Ground state of 22 particles with the inverse-cube repulsion 1/r³ on a prolate spheroid

22 identical classical particles lie on the spheroid ρ² + (z/1.5)² = 1 (ρ is the distance from the z axis). Each of the 231 pairs adds v = 1/r³, with r the straight-line distance. Enclose the lowest energy E₀ over all configurations.

Bounds are rounded outwards (lower ones down, upper ones up). Gaps come from the printed bounds, and shares of the gap are rounded so that they add up.

The tangent in r² at r = 2.17 gives v ≥ 0.24465 − 0.031175r² (rounded outwards). All points lie in a ball of squared radius 2.25, so Σ_pairs r² ≤ 1089, and E₀ ≥ 22.5. A regular 22-gon at ρ = 1 has the distances 0.285, 0.563, 0.831, 1.081, 1.31, 1.511, 1.683, 1.819, 1.919, 1.98, 2. Unrounded, they give v = 43.37, 5.590, 1.744, 0.7910, 0.4451, 0.2896, 0.2100, 0.1661, 0.1415, 0.1289, 0.1250, so E₀ ≤ 1165.

The best of 600 numerical descents (point group C2), with its particles grouped by place on the meridian, and with distances and energies from the unrounded positions:
particles | ρ | z | azimuths φ (°) | nearest r | Σv within
1 | 0.242 | 1.456 | 122 | 0.84 | 0
2 | 0.6 to 0.66 | 1.13 to 1.2 | 263 344 | 0.821 | 1.81
3 | 0.77 to 0.85 | 0.78 to 0.96 | 56 127 192 | 0.85 to 0.89 | 2.85
5 | 0.95 to 1 | 0.14 to 0.45 | 0 85 180 242 301 | 0.85 to 0.93 | 4.80
5 | 0.95 to 1 | −0.45 to −0.14 | 37 133 217 276 336 | 0.85 to 0.93 | 4.80
3 | 0.77 to 0.85 | −0.96 to −0.78 | 25 90 161 | 0.85 to 0.89 | 2.85
2 | 0.6 to 0.66 | −1.2 to −1.13 | 233 314 | 0.821 | 1.81
1 | 0.242 | −1.456 | 95 | 0.84 | 0
Pairs between rows add 90.89. The total, verified and rounded up, gives E₀ ≤ 109.9.

Let K(x, x′) = Σ_m K_m(s, s′) cos m(φ − φ′), s being the place on the meridian. If each K_m is a positive semidefinite form in a few functions of s, then Σ_ij K, with i = j included, is a sum of squares. Subtracting it and sharing the one-body terms among the pairs gives E₀ ≥ 231 min [v − 2K(x, x′) + W(x) + W(x′)] with W = −K(x, x)/21. With functions adapted to the trial configuration above, a semidefinite program picks K at sampled positions, and the minimum is then bounded rigorously on small cells that cover all positions. Its dual, the relaxed optimum, is a pair distribution that no configuration need have. The table gives its (uncertified) particle count and mean z in zones cut midway between the rows above, omitting zones with under 0.01 and merging neighbours whose means nearly coincide. Gaps are relative to 22a|v′(a)| = 106, with a = 0.854 the median nearest distance.
functions for m = 0, 1, … | relaxed optimum | lower bound | gap | seconds
5 3 1 | 0.88 at 1.48, 0.08 at 1.18, 10.15 at 0.68, 0.23 at −0.48, 9.71 at −0.71, 0.37 at −1.31, 0.58 at −1.49 | 72.1 | 36% | 5.3
7 4 3 2 | 1.24 at 1.42, 1.52 at 1.3, 4.98 at 0.71, 3.68 at 0.09, 2.73 at −0.09, 5.07 at −0.71, 1.29 at −1.28, 1.49 at −1.41 | 93.2 | 16% | 7.0
9 7 6 4 3 1 | 1.07 at 1.41, 2.04 at 1.18, 2.92 at 0.8, 5.2 at 0.3, 4.43 at −0.31, 3.16 at −0.77, 2.12 at −1.17, 1.06 at −1.41 | 107.2 | 2.5% | 8.8
12 10 9 8 6 5 4 2 1 | 0.88 at 1.44, 2.15 at 1.2, 3.23 at 0.82, 4.76 at 0.3, 4.75 at −0.3, 3.24 at −0.83, 2.24 at −1.21, 0.75 at −1.45 | 108.6 | 1.2% | 10
13 12 12 11 9 8 7 5 4 3 1 | 1.01 at 1.43, 1.96 at 1.19, 3.15 at 0.84, 5.03 at 0.3, 4.78 at −0.32, 3.12 at −0.84, 1.94 at −1.19, 1.01 at −1.43 | 108.7 | 1.1% | 22

Of the best kernel's gap of 1.2 (with shares from unrounded values), 22% is the trial's Σ_ij K, led by m = 4 (6%), m = 1 (4%), m = 2 (4%) and m = 3 (3%). Passing from sampled positions to whole cells loses 21%, and the rest is pairs above the minimum.

The number n of particles with |z| < 1.5 cos(3π/8) ≈ 0.574 is 10 in the trial and 9.14 in the best kernel's relaxed optimum. Adding up the table's zones by their means would give 9.81, but the cut runs through a zone. Once n is fixed, pairs with two, one or no particles there can have separate minima. For n = 10 a new kernel gives 45 × 0.4702 + 120 × 0.4702 + 66 × 0.4703 ≥ 108.6. One more kernel is made for n = 0 to 9 together and one for n = 11 to 22 together (31 s in all), and each n takes the best bound from any kernel, the earlier ones included. That is 108.7 for every n. No value of n is ruled out. In all, 108.7 ≤ E₀ ≤ 109.9, a gap of 1.1% against the tangent's 82%.